Testing the harmonic approximation for a cosh-type well in four-dimensional hyperbolic space

(a) A particle in four-dimensional hyperbolic space of curvature −1 has H = −∇² + V with V = 2 cosh⁴r + 2 cosh²r (ħ²/2m = 1), where r is the distance from a fixed point. E₀ is its lowest energy. Let C be the estimate of E₀ from the harmonic approximation at the minimum of V. Prove or refute the claim E₀ ≥ C.
(b) As in (a), with V = 9 cosh⁴r + 2 cosh²r.

Bounds are rounded outwards (lower ones down, upper ones up), and in the proof C is rounded towards E₀. Gaps and percentages come from the rounded numbers as printed.

(a) The ground state has no node, so work among radial states. Here ∇²ψ = ψ″ + 3ψ′ coth r, with weight sinh³r. Put y = sech²r ∈ (0, 1], so that y′ = −2y tanh r, tanh²r = 1 − y and V = 2/y² + 2/y.

V is least at r = 0, where V ≈ 4 + 6r², a 4-dimensional oscillator. So C = 4 + 4√6 < 13.80.

For real W(r), integrating ‖ψ′ + Wψ‖² by parts gives H = A†A + U, with A = d/dr + W and U = V + div W − W², where div W = W′ + 3W coth r. As A†A ≥ 0, E₀ ≥ inf U, and a number lies under U if the difference can be written with no negative term. With W = a tanh r, U = 2/y² + 2/y + 3a − a² + (a² + a)y, and inf U is largest near a = 4.46. For W = 4 tanh r,
  div W = 12 + 4y and W² = 16 − 16y
  U = 2/y² + 2/y − 4 + 20y
  y²(U − 50/3) = 2 + 2y − 62y²/3 + 20y³ = 20y(y − 2/3)² + 6(y − 31/54)² + 11/486 ≥ 0
so E₀ ≥ 50/3 > 16.66. That exceeds C, so the claim is true here.

Upper bound. The mean energy of any trial state is at least E₀. The state ψ = (sech r)^a has ⟨yⁿ⁺¹⟩/⟨yⁿ⟩ = (2a + 2n − 3)/(2a + 2n + 1), and kinetic energy 4a²/(2a + 1). So ⟨H⟩ = 4a²/(2a + 1) + 2(2a − 1)(2a − 3)/((2a − 7)(2a − 5)) + 2(2a − 1)/(2a − 5), which has a minimum near a = 5.96, and a = 6 gives E₀ ≤ 144/13 + 198/35 + 22/7 = 1292/65 < 19.88.

A more flexible state does better. Take ψ = (1 − 2y/3)φ with φ = sech⁷r, so that ψ′/φ = (6y − 7) tanh r. Averaging over the normalized φ², ⟨yⁿ⁺¹⟩/⟨yⁿ⟩ = (2n + 11)/(2n + 15), so ⟨1/y²⟩ = 143/63, ⟨1/y⟩ = 13/9, ⟨y⟩ = 11/15, ⟨y²⟩ = 143/255 and ⟨y³⟩ = 143/323. Then
  norm = ⟨1 − 4y/3 + 4y²/9⟩ = 1 − 44/45 + 572/2295 = 623/2295
  kinetic = ⟨49 − 133y + 120y² − 36y³⟩ = 49 − 1463/15 + 1144/17 − 5148/323 = 13676/4845
  potential = ⟨2/y² − 2/(3y) − 16/9 + 8y/9⟩ = 286/63 − 26/27 − 16/9 + 88/135 = 772/315
and E₀ ≤ (13676/4845 + 772/315)/(623/2295) < 19.43.

So 16.66 ≤ E₀ ≤ 19.43, a gap of 18% of the zero-point energy (15.2). Numerically (uncertified) E₀ ≈ 19.230. On the same scale the lower bound misses it by 17%, and the upper bounds 19.88 and 19.43 by 4.3% and 1.3%. C ≈ 13.798 lies below the numerical E₀ by 36% of that scale.

(b) Put y = sech²r ∈ (0, 1], so that y′ = −2y tanh r, tanh²r = 1 − y and V = 9/y² + 2/y.

V is least at r = 0, where V ≈ 11 + 20r², a 4-dimensional oscillator. So C = 11 + 4√20 = 11 + 8√5 < 28.89.

With W = a tanh r, U = 9/y² + 2/y + 3a − a² + (a² + a)y, and inf U is largest near a = 6.70. For W = 7 tanh r,
  div W = 21 + 7y and W² = 49 − 49y
  U = 9/y² + 2/y − 28 + 56y
  y²(U − 162/5) = 9 + 2y − 302y²/5 + 56y³ = 56y(y − 7/10)² + 18(y − 53/75)² + 7/625 ≥ 0
so E₀ ≥ 162/5 = 32.4. That exceeds C, so the claim is true here.

Upper bound. The state ψ = (sech r)^a has ⟨yⁿ⁺¹⟩/⟨yⁿ⟩ = (2a + 2n − 3)/(2a + 2n + 1), and kinetic energy 4a²/(2a + 1). So ⟨H⟩ = 4a²/(2a + 1) + 9(2a − 1)(2a − 3)/((2a − 7)(2a − 5)) + 2(2a − 1)/(2a − 5), which has a minimum near a = 8.22, and a = 8 gives E₀ ≤ 256/17 + 195/11 + 30/11 = 6641/187 < 35.52.

A more flexible state does better. Take ψ = (1 − 4y/5)φ with φ = (sech r)^(21/2), so that ψ′/φ = (10y − 21/2) tanh r. Averaging over the normalized φ², ⟨yⁿ⁺¹⟩/⟨yⁿ⟩ = (n + 9)/(n + 11), so ⟨1/y²⟩ = 45/28, ⟨1/y⟩ = 5/4, ⟨y⟩ = 9/11, ⟨y²⟩ = 15/22 and ⟨y³⟩ = 15/26. Then
  norm = ⟨1 − 8y/5 + 16y²/25⟩ = 1 − 72/55 + 24/55 = 7/55
  kinetic = ⟨441/4 − 1281y/4 + 310y² − 100y³⟩ = 441/4 − 11529/44 + 2325/11 − 750/13 = 543/286
  potential = ⟨9/y² − 62/(5y) + 64/25 + 32y/25⟩ = 405/28 − 31/2 + 64/25 + 288/275 = 19801/7700
and E₀ ≤ (543/286 + 19801/7700)/(7/55) < 35.13.

So 32.40 ≤ E₀ ≤ 35.13, a gap of 11% of the zero-point energy (24.0). Numerically (uncertified) E₀ ≈ 35.028. On the same scale the lower bound misses it by 11%, and the upper bounds 35.52 and 35.13 by 2.1% and 0.43%. C ≈ 28.889 lies below the numerical E₀ by 26% of that scale.